Certified bond orders and charges of a nine-site piece of the triangular lattice in the Hubbard model

The sites, with one orbital each, lie on a triangular grid:

   1       2
 3   4   5   6   7
       8   9

The 13 nearest-neighbour bonds are 3–4–5–6–7, 8–9, 1–3, 1–4, 2–5, 2–6, 4–8, 5–8, 5–9 and 6–9. The Hamiltonian is H = −t Σ hᵢⱼ + U Σ nᵢ↑nᵢ↓, where hᵢⱼ = Σσ (c†ᵢσ cⱼσ + h.c.) hops along a bond. Here t = −1 and U = 2, so energies are in units of |t|.

Consider the lowest state of this finite lattice model with eight electrons and total spin S = Sᶻ = 0, or the equal mixture if there are several. We bound its expectation values of 12 local operators X, such as h₅₉, n₅, n₇↑n₇↓ and S₁·S₃. A bond's order is ⟨hᵢⱼ⟩/2.

Bounds are rounded outwards (lower ones down, upper ones up, after a tiny safety margin that can shift even round values). Ratios and percentages come from the printed numbers.

The one-electron levels are −2, −1.763, −1.287, −1, −0.379, 0.198, 0.878, 1.988 and 3.366, so eight free electrons close a shell below a gap of 0.621. Site by site, the frontier orbitals are (0.71, 0, −0.71, 0, 0, 0, 0, 0, 0) at −1 and (0.27, −0.09, 0.27, −0.38, −0.14, 0.17, −0.45, −0.27, 0.61) at −0.379. A Lanczos vector of spin 0 over 15,876 determinants shows that the lowest singlet has ⟨H⟩ ≤ −8.8217, against −8.3078 for the best determinant found, a correlation energy of 0.5139. So that singlet's ⟨X⟩ lies between the least and greatest values over all moments that obey its ceiling on ⟨H⟩, make ⟨A†B⟩ a positive semidefinite matrix, and have ⟨A†Z⟩ = 0 for Z = Σnᵢ − 8 and the total Sᶻ and S⁺. They are also invariant under spin rotations and the symmetry (1↔3). A and B run over 1, cᵢσ, nᵢ, nᵢ↑nᵢ↓, cᵢ↑cᵢ↓ and the spins Sᵢ and the families below, together with adjoints, spin-rotated images and i ↔ j.

level | added | moments | ⟨H⟩ ≥ | room under the ceiling | room/correlation energy | seconds for all X
1 | nᵢ↓cᵢ↑ on the 9 sites | 304 | −9.4732 | 0.6515 | 127% | 1.9
2 | Sᶻᵢcⱼ↑ + S⁻ᵢcⱼ↓ on the 13 bonds | 779 | −9.0298 | 0.2081 | 40% | 10
3 | Sᶻᵢcₖ↑ + S⁻ᵢcₖ↓ on the 13 pairs i, k two bonds apart; c†ᵢσ cⱼσ′ and cᵢσ cⱼσ′ on the 13 bonds | 1954 | −8.9129 | 0.0912 | 18% | 100
4 | stationarity conditions, ⟨[H, A†B]⟩ = 0, true of any eigenstate, for A and B of the form cᵢ↑ or nᵢ↓cᵢ↑ | 2012 | −8.9063 | 0.0846 | 16% | 100

Each end of each interval on ⟨X⟩ has its own verified certificate.

X | free electrons | level 1 | level 2 | level 3 | level 4 | symmetry-averaged trial state
h₁₃ | −1.733 | [−1.96, 0.14] | [−1.88, −0.30] | [−1.816, −0.648] | [−1.702, −0.747] | −1.628
h₁₄ | −0.718 | [−1.32, −0.07] | [−1.10, −0.27] | [−0.938, −0.355] | [−0.869, −0.462] | −0.545
h₂₅ | −1.221 | [−1.85, 0.00] | [−1.65, −0.69] | [−1.538, −0.920] | [−1.381, −1.063] | −1.272
h₂₆ | −0.888 | [−1.62, 0.29] | [−1.24, −0.15] | [−1.056, −0.335] | [−0.857, −0.537] | −0.699
h₅₉ | −0.415 | [−1.50, 0.67] | [−1.12, 0.21] | [−0.880, 0.023] | [−0.716, −0.163] | −0.421
h₅₉ − h₁₃ | 1.318 | [−1.03, 2.21] | [−0.41, 1.81] | [0.097, 1.648] | [0.248, 1.456] | 1.207
n₅ | 1.209 | [0.47, 1.57] | [0.76, 1.37] | [0.879, 1.276] | [0.987, 1.142] | 1.085
n₇ | 0.336 | [0.04, 1.31] | [0.25, 1.05] | [0.344, 0.889] | [0.477, 0.800] | 0.564
n₅↑n₅↓ | 0.365 | [−0.01, 0.61] | [0.06, 0.45] | [0.121, 0.378] | [0.177, 0.296] | 0.251
n₇↑n₇↓ | 0.028 | [−0.01, 0.39] | [−0.001, 0.179] | [0.001, 0.115] | [0.019, 0.075] | 0.034
S₁·S₃ | −0.282 | [−0.72, 0.72] | [−0.60, 0.15] | [−0.556, −0.047] | [−0.487, −0.062] | −0.453
S₅·S₉ | −0.016 | [−0.69, 0.69] | [−0.30, 0.12] | [−0.145, 0.076] | [−0.131, 0.068] | −0.004

Level 3 proves that ⟨h₅₉⟩ > ⟨h₁₃⟩. No level proves that the interaction lowers ⟨S₁·S₃⟩, as in the trial state. Subtracting level 4's intervals of h₅₉ and h₁₃ would give [0.031, 1.539], 1.25 times as wide as bounding the difference itself. Stationarity narrows the intervals by 10% for S₅·S₉ up to 61% for n₅.

A worse trial state raises the ceiling. At level 3 the interval for h₁₃ then grows like this:

ceiling raised by | room | interval | width/√room
0 | 0.0912 | [−1.816, −0.648] | 3.9
0.09 | 0.1812 | [−1.890, −0.396] | 3.5
0.3 | 0.3912 | [−1.965, −0.072] | 3.0
1 | 1.0912 | [−2.001, 0.686] | 2.6

From the first row to the third, the width goes as the room to the power 0.33.